²²Na in the d5/2–s1/2–d3/2 shell model with pairing and quadrupole forces, spin 0

²²Na is modelled as three protons and three neutrons outside an inert ¹⁶O core, in the finite basis of the orbits 0d5/2, 1s1/2 and 0d3/2 at ε = 0, 0.9 and 5.1 MeV. They interact only through isovector pairing of time-reversed states, with G = 0.8 MeV (so that a J = 0 pair in one orbit gains (j + ½)G), and the force −0.4 MeV·(r₁r₂/b²)² P₂(cos θ₁₂) between distinct nucleons, for oscillator orbitals of length b. Bound E, the lowest of the 287 levels with spin I = 0.

Bounds are rounded outwards (lower ones down, upper ones up). Gaps come from the printed numbers.

Diagonal elements of the interaction V, in MeV:
d5/2–d5/2, J = 0…5: −3.52, −0.74, −0.11, 0.46, 0.56, −0.40
d5/2–s1/2, J = 2, 3: 0.16, −0.80 (T = 0) and −0.16, 0.80 (T = 1)
d5/2–d3/2, J = 1…4: −0.87, 0.30, 0.43, −0.40 (T = 0) and −0.70, −0.08, 0.80, −0.16 (T = 1)
s1/2–s1/2, J = 0, 1: −0.80, 0
s1/2–d3/2, J = 1, 2: −0.80, −0.16 (T = 0) and 0.80, 0.16 (T = 1)
d3/2–d3/2, J = 0…3: −2.58, −0.20, 0.59, −0.20
Between J = 0 pairs in d5/2, s1/2, d3/2, V ≈ [−3.52, −2.77, −2.30; −2.77, −0.80, −2.26; −2.30, −2.26, −2.58].

Average over all determinants of protons (d5/2)³, neutrons (d5/2)³. Pair counts times means of the unrounded V, isospin 0 then 1, are 5.25·(−0.160) + 9.75·0.064 for d5/2–d5/2. With Σε = 0, this centroid, taken without regard to spin, is −0.22.

H is the sum over 15 pairs of V + (ε₁ + ε₂)/5, whose lowest eigenvalues, with their (J, T), are at least −6.750 (0, 1), −2.070 (1, 0), −1.621 (3, 0) and −1.364 (2, 1). So E ≥ 15·(−6.750) ≥ −101.25. By Yang's bound one pair state holds at most 6·20/(2·24) = 5/2 pairs, so filling the multiplets gives E ≥ (15/2)·(−6.750) + (15/2)·(−2.070) ≥ −66.15.

Minimizing ⟨H⟩ over two-body density matrices that obey necessary conditions gives a lower bound. Coupled to good angular momentum, the matrix has 63 entries, with ⟨I²⟩ = 0. D, Q and G require ⟨O†O⟩ ≥ 0 for O = aa, a†a† and a†a, and T1 and T2 require ⟨O†O + OO†⟩ ≥ 0 for a†a†a† and a†a†a, in blocks labelled by the rank and isospin of O. Where a row's optimum clearly violates a block not yet imposed, one is named.
conditions | blocks, largest size | E ≥ | gap | violated eigenvalue | time
D | 10, 5 | −69.07 | 317% | G(1, 0): −1.6 | 30 ms
DQ | 20, 5 | −69.07 | 317% | G(1, 0): −1.6 | 40 ms
DG | 22, 8 | −25.17 | 51% | T2(3/2, 1/2): −0.10 | 80 ms
DQG | 32, 8 | −25.17 | 51% | T2(3/2, 1/2): −0.10 | 90 ms
+T1 | 45, 22 | −25.17 | 51% | T2(3/2, 1/2): −0.10 | 0.2 s
+T2 | 60, 66 | −20.25 | 21% | – | 1 s
From above, diagonalization (6,116 states, 0.4 s) gives −16.75. So −20.25 ≤ E ≤ −16.75 MeV, with the lower bound from the +T2 row, whose own certificate isn't printed. Gaps to that upper bound are shares of 16.53 MeV, the trial state's gain below the centroid.

In the trial state, the DQG certificate's squares make up its gap of 8.42 MeV (G 76%, D 24%). Of its 12 G blocks, these matter most. Listed, from unrounded values, are the lowest eigenvalue at the DQ optimum, the MeV lost if the block is dropped, its squares' value in the trial state, and the main transitions in its leading square (where that is well determined).
block | eigenvalue | loss | value | transitions
(0, 1) | −0.27 | 6.2 | 2.07 | 43% d5/2→d5/2, 29% s1/2→s1/2, 28% d3/2→d3/2
(1, 0) | −1.62 | 2.7 | 0.40 | –
(3, 0) | −0.79 | 1.8 | 0.85 | 40% d5/2→s1/2, 36% s1/2→d5/2, 12% d5/2→d5/2
(2, 0) | −0.88 | 1.2 | 0.67 | 55% d3/2→s1/2, 18% d3/2→d5/2, 16% s1/2→d3/2
(1, 1) | −0.48 | 1.1 | 1.36 | 56% d3/2→d5/2, 17% d5/2→d5/2, 14% s1/2→s1/2
(5, 0) | −0.35 | 0.38 | 0.26 | 100% d5/2→d5/2
(4, 0) | −0.44 | 0.041 | 0.11 | 79% d3/2→d5/2, 21% d5/2→d3/2
(3, 1) | −0.09 | 0.039 | 0.64 | 31% d5/2→s1/2, 26% s1/2→d5/2, 21% d3/2→d5/2

The orbits' occupations (uncertified), and the number of pairs in the fullest J = 0 isotriplet:
optimum | d5/2 | s1/2 | d3/2 | pairs
DQ | 3.35 | 1.62 | 1.03 | 10.42
DQG | 3.92 | 1.41 | 0.67 | 2.99
+T1 | 3.92 | 1.41 | 0.67 | 2.99
+T2 | 4.28 | 1.15 | 0.56 | 2.46
diagonalization | 4.29 | 1.20 | 0.51 | 2.30

The lowest level of each of these spins, with the same H, has these two lower bounds and upper bound:
I | DQG | +T2 | E ≤
0 | −25.17 | −20.25 | −16.75
1 | −24.98 | −20.21 | −12.28
2 | −24.53 | −19.55 | −13.66
3 | −23.77 | −18.50 | −12.17
4 | −22.65 | −17.02 | −10.84
5 | −21.10 | −15.07 | −10.97
6 | −19.04 | −12.61 | −7.50
These figures can't order I = 1, 2, 3 or 4 against I = 0. Above the I = 0 level, I = 5 lies at 1.68 to 9.28 and I = 6 lies at 4.14 to 12.75 MeV.